The hyperfine ground state of a manganese ion with 37 nuclei

A spin 3/2, S₁, has H = Σ A S₁·I (model values, MHz) with 1 × ⁵⁵Mn (I = 5/2, A = 30), 12 × ³⁵Cl (I = 3/2, A = 12), 12 × ¹⁴N (I = 1, A = 3) and 12 × ¹H (I = 1/2, A = 2). Bound the lowest energy E₀.

Bounds are rounded outwards (lower ones down, upper ones up), term by term in the sums for δ. Errors come from the printed bounds.

E₀ is at least the sum of the minima of H's parts, and for spins a ≤ b a dot product lies between −a(b+1) and ab. Nucleus by nucleus, E₀ ≥ −30×(3/2)×(5/2 + 1) − 12×12×(3/2)×(3/2 + 1) − 12×3×1×(3/2 + 1) − 12×2×(1/2)×(3/2 + 1) = −817.5.

Call the groups' total spins S₂ to S₅. A star of bonds has no sign problem, so by Perron–Frobenius the ground state has each at its largest size, K = 5/2 for S₂, 12×3/2 = 18 for S₃, 12×1 = 12 for S₄ and 12×1/2 = 6 for S₅. Lieb–Mattis gives its total spin, S = |5/2 + 18 + 12 + 6 − 3/2| = 37. The collinear state gives E₀ ≤ −(3/2)×(30×5/2 + 12×18 + 3×12 + 2×6) = −508.5, and group by group E₀ ≥ −30×(3/2)×(5/2 + 1) − 12×(3/2)×(18 + 1) − 3×(3/2)×(12 + 1) − 2×(3/2)×(6 + 1) = −579.

Slice the couplings into nested layers, each with one coupling to a sum of spins S(…):
  18 S₁·S₂ ≥ −18×(3/2)×(5/2 + 1) = −94.5
  9 S₁·S(2,3) ≥ −9×(3/2)×(41/2 + 1) = −290.25
  S₁·S(2,3,4) ≥ −1×(3/2)×(65/2 + 1) = −50.25
  2 S₁·S(2,3,4,5) ≥ −2×(3/2)×(77/2 + 1) = −118.5
So E₀ ≥ −553.5.

Split S₁ into 3 spins 1/2, and minimize each alone. For spin 1/2 and A > 0 the ground state has every group up and the central spin down, mixed with single flip-flops. Its energy is −ΣAK/2 − δ, where the secular equation reads δ = Σ A²K/(2ΣAK + 2δ − A). Here 2ΣAK = 678 and A²K = 30²×5/2 = 2250, 12²×18 = 2592, 3²×12 = 108, 2²×6 = 24. The right side falls with δ, so upper and lower bounds alternate, starting from half the largest A:
  δ ≤ 15 gives δ ≥ 2250/678 + 2592/696 + 108/705 + 24/706 ≥ 3.318 + 3.724 + 0.153 + 0.033 = 7.228
  δ ≥ 7.228 gives δ ≤ 2250/662.456 + 2592/680.456 + 108/689.456 + 24/690.456 ≤ 3.397 + 3.81 + 0.157 + 0.035 = 7.399
  δ ≤ 7.399 gives δ ≥ 2250/662.798 + 2592/680.798 + 108/689.798 + 24/690.798 ≥ 3.3946 + 3.8072 + 0.1565 + 0.0347 = 7.393
  δ ≥ 7.393 gives δ ≤ 2250/662.786 + 2592/680.786 + 108/689.786 + 24/690.786 ≤ 3.3948 + 3.8074 + 0.1566 + 0.0348 = 7.3936
So E₀ ≥ −3×(678/4 + 7.3936) = −530.6808.

From above, couple spins of sizes a and b to c (a ⊗ b → c), step by step. In a coupled state Sᵢ acts as gᵢS(X) (projection theorem), with g = 1 at first. Joining X to Y adds the energy G times the product S(X)·S(Y), where G = Σ A gᵢgⱼ over the bonds between them:
  Align S(2,3) to 41/2: g = 5/41 for spin 5/2 and 36/41 for spin 18.
  Align S(4,5) to 18: g = 1/3 for spin 6 and 2/3 for spin 12.
  S₁ with S(2,3), 3/2 ⊗ 41/2 → 19: product (380 − 3.75 − 440.75)/2 = −32.25, G = 30×(5/41) + 12×(36/41) = 582/41, energy −37539/82; g scales by (3.75 − 32.25)/380 = −3/40 and 43/40.
  S(1,2,3) with S(4,5), 19 ⊗ 18 → 37: product (1406 − 380 − 342)/2 = 342, G = 3×(−3/40)×(2/3) + 2×(−3/40)×(1/3) = −0.2, energy −68.4.
So E₀ ≤ −37539/82 − 68.4 < −526.19, with S = 37.

Diagonalizing 35 states certifies −530.32 ≤ E₀ ≤ −530.31 MHz. Measured from the upper end, and relative to the 21.81 that it gains below the collinear state, the errors are 1317% for nuclei, 223% for groups, 106% for layers, 1.7% for δ and 19% for the coupled state. At total Sᶻ = 37, ⟨Sᶻ⟩ ≈ −1.435 for S₁, 2.472 for S₂, 17.965 for S₃, 11.999 for S₄ and 6.000 for S₅, which add up to it apart from rounding.